Moment hierarchy for the mixed-spin (1, 3/2) Heisenberg model on a bond-depleted face-centred cubic lattice, J = (1, 1, 1, 1)

Spins 1 (A sites) and 3/2 (B sites) sit on an infinite face-centred cubic lattice with 1/12 of its bonds removed. Its 3D cell has two sites (A, B), and B(−1,0,0) is B shifted by (−1,0,0) cells. Each cell's eleven bonds form four symmetry classes:
class 1, J₁ = 1: A–B, A–B(−1,0,0), A–B(0,1,0), A–B(0,0,1), A–B(−1,1,0), A–B(−1,0,1), A–B(0,1,1), A–B(−1,1,1) (making a connected net)
class 2, J₂ = 1: B–B(1,0,0) (making chains)
class 3, J₃ = 1: A–A(1,0,0) (making chains)
class 4, J₄ = 1: A–A(0,1,0) (making chains)
H = Σ J Sᵢ·Sⱼ counts each bond once, with ħ = 1. Bound the ground-state energy per site, e.

Bounds and proved ranges are rounded outwards (lower ends down, upper ends up). Gaps and percentages come from the printed numbers.

Let c₁, c₂, c₃, c₄ be the means of ⟨S·S⟩ over each class. Then e = 4c₁ + 0.5 c₂ + 0.5 c₃ + 0.5 c₄. Adding angular momenta shows 8c₁ ≥ −13 on an eight-arm star, 2c₁ + c₃ ≥ −7/2 on a triangle (A, A(1,0,0), B) and 4c₁ + c₂ + c₄ ≥ −23/4 on a tetrahedron (A, A(0,−1,0), B, B(−1,0,0)). Multiplying by 0.125, 0.5 and 0.5 and summing gives e ≥ −6.2500.

Any state bounds e from above. These repeat a unit along the given cell vectors, perhaps with commuting or disjoint gates on top, so that interval arithmetic can evaluate them on the infinite lattice.
optimized unit | repeated by | e ≤
two unentangled spins | (1,0,0) (0,1,0) (0,0,1) | −3.875 + 10⁻⁶
two spins with 11 commuting gates exp(−iθSᶻSᶻ), one a bond, in local axes | (1,0,0) (0,1,0) (0,0,1) | −4.2482
one 8-site cluster | (2,0,0) (1,−1,1) (0,1,1) | −4.0363
one 8-site cluster joined by one 3-site and two 2-site gates | (2,0,0) (1,−1,1) (0,1,1) | −4.0565

The matrix ⟨P†Q⟩ over any list of operators is positive semidefinite in every state. A ground state averaged over symmetries keeps its energy, so entries can be equated under translations and 8 point operations, and many vanish or coincide by spin symmetries and time reversal. Optimizing over the remaining entries, or moments, is a semidefinite program, whose dual certificate is verified in interval arithmetic. Lists are centred on A and B, with 1 included, and reach is the sum of an operator's sites' distances from the centre, in bonds. For example, with A, B, A(1,0,0) as sites 0 to 2, the matrix's real part, summed over components, includes
P \ Q | S₀ | S₁ | S₂ | iS₀×S₁ | iS₀×S₂
S₀ | 2 | c₁ | c₃ | −c₁ | −c₃
S₁ | c₁ | 15/4 | c₁ | c₁ | 0
S₂ | c₃ | c₁ | 2 | 0 | c₃
iS₀×S₁ | −c₁ | c₁ | 0 | 15/2 − c₁ − ⟨(S₀·S₁)²⟩ | 2c₁ − Re⟨(S₀·S₁)(S₀·S₂)⟩
iS₀×S₂ | −c₃ | 0 | c₃ | 2c₁ − Re⟨(S₀·S₁)(S₀·S₂)⟩ | 4 − c₃ − ⟨(S₀·S₂)²⟩

rung | operators added (how many at each centre) | moments | e ≥ | relative gap to −4.2482 | uncertified c₁, c₂, c₃, c₄ | seconds
1 | Sᵢ to reach 1 (13+11) | 20 | −7.0924 | 67% | −2.61, 3.05, 1.63, 2.00 | <0.1
2 | Sᵢ to reach 2 (55+53) | 89 | −7.0924 | 67% | −2.61, 3.05, 1.63, 2.00 | <0.1
3 | Sᵢ·Sⱼ on bonds to reach 3 (108+100) | 548 | −7.0924 | 67% | −2.61, 3.06, 1.63, 2.00 | 0.3
4 | Sᵢ×Sⱼ on bonds to reach 3 (108+100) | 1382 | −4.5442 | 7.0% | −1.41, 0.92, 0.41, 0.88 | 3
5 | rank-2 SᵢSⱼ on bonds to reach 3 (108+100) | 1382 | −4.5436 | 7.0% | −1.41, 0.92, 0.41, 0.88 | 2
6 | Sᵢ to reach 3 (147+145); Sᵢ·Sⱼ on bonds to reach 5 (412+390); Sᵢ×Sⱼ on bonds to reach 4 (200+188); rank-2 SᵢSⱼ on bonds to reach 4 (200+188) | 3907 | −4.5023 | 6.0% | −1.42, 0.99, 0.46, 0.89 | 66
Rank 2 is the symmetric traceless part of the tensor product. The levels of a bond require c₁ ≥ −2.5, but rungs 1, 2 and 3 have −2.61, −2.61 and −2.61. Rung 4 has −1.41. Here and below, a list inherits the bound of any list that it contains, where that is higher than its own solve gave.

Starting from rung 5's −4.5436, each group of operators is either dropped or extended by one shell, and the extensions' gains were used to choose rung 6:
operators | e ≥ if dropped | next reach (how many) | moments | e ≥ if extended
Sᵢ | −6.2949 | 3 (147+145) | 1529 | −4.5044
Sᵢ·Sⱼ on bonds | −5.5801 | 4 (200+188) | 1822 | −4.5436
Sᵢ×Sⱼ on bonds | −7.0924 | 4 (200+188) | 2255 | −4.5365
rank-2 SᵢSⱼ on bonds | −4.5442 | 4 (200+188) | 2695 | −4.5436
Dropping Sᵢ×Sⱼ on bonds costs most, 2.5488 or 863% of that rung's gap. Of the extensions that were run, that of Sᵢ gains most, 0.0392 or 13% of that rung's gap.

Rung 6 raises the −6.2500 worked out above to −4.5023, with a separate certificate that isn't printed. So −4.5023 ≤ e ≤ −4.2482, which is 0.3732 to 0.6273 below the unentangled state's −3.875. Minimizing and maximizing a mean under rung 5 and e ≤ −4.2482 bounds it too.
symmetry-averaged mean | rung 6, uncertified | best trial state | proved range
c₁ | −1.418 | −1.573 | −1.622 to −0.924
c₂ | 0.992 | 2.181 | ≥ −1.147
c₃ | 0.457 | 0.954 | not run
c₄ | 0.892 | 0.954 | ≥ 0.093
S·S on A–A(0,0,1) (2 steps) | 1.030 | not run | ≥ 0.097
S·S on A–A(1,1,0) (2 steps) | 0.594 | not run | ≥ −0.376
S·S on A–B(0,0,−1) (3 steps) | −1.262 | not run | −1.674 to −0.460
S·S on A–B(1,−1,0) (3 steps) | −0.085 | not run | not run

At other values of J₂, rung 5 and a state with commuting gates, its repeating unit and angles chosen afresh for each row, give these bounds, beside the rung's uncertified means:
J₂ | e ≥ | e ≤ | relative gap | c₁ | c₂ | c₃ | c₄ | S·S on A–A(0,0,1)
0.25 | −5.2631 | −5.0678 | 3.9% | −1.61 | 2.15 | 0.91 | 0.91 | 1.03
0.5 | −4.9965 | −4.7942 | 4.2% | −1.61 | 2.11 | 0.90 | 0.91 | 1.03
0.75 | −4.7366 | −4.5210 | 4.8% | −1.59 | 2.03 | 0.87 | 0.90 | 1.03
1.25 | −4.4921 | −3.9757 | 13% | −1.22 | −0.08 | 0.02 | 0.85 | 1.06
1.5 | −4.5498 | −3.9752 | 14% | −1.06 | −0.79 | −0.27 | 0.80 | 1.07
2 | −4.8621 | −4.3060 | 13% | −0.82 | −1.62 | −0.62 | 0.67 | 1.04